Casimir bounds for Fe₆ as a triangle with a dangling site on each vertex

All 6 sites are Fe³⁺ (s = 5/2). H = Σ J Sᵢ·Sⱼ over 6 bonds (model values, cm⁻¹):
J = 40 on 1–4, 2–5, 3–6
J = 10 on 1–2, 1–3, 2–3
Bound E₀, the lowest of its 46,656 energies, by splitting H into solvable pieces.

Bounds are rounded outwards (lower ones down, upper ones up). Gaps, the slack and its shares come from the printed numbers.

If H is a sum of pieces, E₀ is at least the sum of their lowest eigenvalues. S(A) sums the spins on the sites A, so S(A)² = Σ s(s+1) + 2Σ Sᵢ·Sⱼ. Two such spins of sizes a and b, coupled to c (written a ⊗ b → c), have S(A)·S(B) = [c(c+1) − a(a+1) − b(b+1)]/2. Images are under the 6 symmetries generated by (2 3)(5 6) and (1 2)(4 5).

Minimizing each bond, E₀ ≥ −3×10×(5/2)×(5/2 + 1) − 3×40×(5/2)×(5/2 + 1) = −1312.5. That would need S₁·S(2,3,4) = −3×8.75 = −26.25, below its minimum −21.25.

A star is a site with some of its neighbours. A linear program shares the couplings among stars:
  5 S₁·S(2,4) ≥ −5×(5/2)×(5 + 1) = −75; likewise S₁·S(3,4), S₂·S(1,5), S₂·S(3,5), S₃·S(1,6) and S₃·S(2,6)
  30 S₁·S₄ ≥ −30×(5/2)×(5/2 + 1) = −262.5; likewise S₂·S₅ and S₃·S₆
Pairs in several pieces get their full J: 2×5 = 10 on 1–2; 30 + 2×5 = 40 on 1–4 (and pairs equivalent by symmetry). So E₀ ≥ −6×75 − 3×262.5 = −1237.5. No weights do better: ⟨Sᵢ·Sⱼ⟩ = −6.25 on 1–2, 1–3, 2–3; −8.75 on 1–4, 2–5, 3–6 obeys all such inequalities at this energy. But it makes S(1,2,3)² = 26.25 + 2×(−3×6.25) = −11.25, below its minimum 0.75.

Adding triangles:
  5 S(1,2,3)² ≥ 5×(1/2)×(3/2) = 3.75
  40 S₁·S₄ ≥ −40×(5/2)×(5/2 + 1) = −350; likewise S₂·S₅ and S₃·S₆
Subtract the squares' s(s+1) terms, 15×8.75 = 131.25. So E₀ ≥ 3.75 − 3×350 − 131.25 = −1177.5.

S(A)², S(B)² and S(A)·S(B) commute, so mixed pieces are solvable too, bonded or not:
  3.6 S₁·S(2,3,4) + 0.8 S(2,3,4)² is least at 5/2 ⊗ 11/2 → 3: 3.6×(−16.25) + 0.8×35.75 = −29.9 [3 images]
  −1.6 S₄·S(2,3) + 0.6 S(2,3)² is least at 5/2 ⊗ 3 → 11/2: −1.6×7.5 + 0.6×12 = −4.8 [3 images]
  36.4 S₁·S₄ ≥ −36.4×(5/2)×(5/2 + 1) = −318.5; likewise S₂·S₅ and S₃·S₆
Pairs in several pieces get their full J: 2×3.6 + 1.6 + 1.2 = 10 on 1–2; 36.4 + 3.6 = 40 on 1–4; 1.6 − 1.6 = 0 on 1–5 (and pairs equivalent by symmetry). Subtract the squares' s(s+1) terms, 10.8×8.75 = 94.5. So E₀ ≥ −3×29.9 − 3×4.8 − 3×318.5 − 94.5 = −1154.1.

Any state's mean energy bounds E₀ from above. A collinear state with 2, 3, 4 down frustrates 2–3 and gives −3×250 − 2×62.5 + 62.5 = −812.5. In a coupled state Sᵢ acts as gᵢS(A) (projection theorem), with g = 1 at first. Joining A to B adds the energy K times the product S(A)·S(B), where K = Σ J gᵢgⱼ over the bonds between them:
  S₁ with S₄, 5/2 ⊗ 5/2 → 0: product (0 − 8.75 − 8.75)/2 = −8.75, K = 40, energy −350.
  S₃ with S₆, 5/2 ⊗ 5/2 → 0: product (0 − 8.75 − 8.75)/2 = −8.75, K = 40, energy −350.
  S₂ with S₅, 5/2 ⊗ 5/2 → 0: product (0 − 8.75 − 8.75)/2 = −8.75, K = 40, energy −350.
So E₀ ≤ −3×350 = −1050, with S = 0.

method | certified E₀ | relative gap to −1099.5
6 bonds | ≥ −1312.5 | 19%
+ 12 stars | ≥ −1237.5 | 13%
+ 1 triangle | ≥ −1177.5 | 7.1%
9 pieces as above | ≥ −1154.1 | 5.0%
best mixed pieces found (<0.1 s) | ≥ −1153.7 | 4.9%
SDP, ⟨O†O⟩ ≥ 0 for O linear in the spins (4 moments, <0.1 s) | ≥ −1181.3 | 7.4%
SDP, O quadratic (30 moments, <0.1 s) | ≥ −1105.7 | 0.56%
collinear | ≤ −812.5 | 26%
coupled | ≤ −1050.0 | 4.5%
diagonalization (blocks ≤ 609, 0.4 s) | −1099.6 to −1099.5 | 0

Uncertified ⟨Sᵢ·Sⱼ⟩, averaged over images, in the ground state (coupled state in brackets): −2.46 (0.00) on 1–2, −8.55 (−8.75) on 1–4. The last split's slack, −1099.5 + 1154.1 = 54.6, divides among its pieces by how far their means in that state (from unrounded correlations) exceed their minima:
piece | mean | minimum | share with images
36.4 S₁·S₄ | −311.16 | −318.5 | 40%
3.6 S₁·S(2,3,4) + 0.8 S(2,3,4)² | −23.86 | −29.9 | 33%
−1.6 S₄·S(2,3) + 0.6 S(2,3)² | 0.01 | −4.8 | 26%
Rounding makes the shares total 99%.

Diagonalization finds S = 0 for the ground state. It puts other total spins, led by 1, above −1070.2, so at least 29.3 cm⁻¹ higher.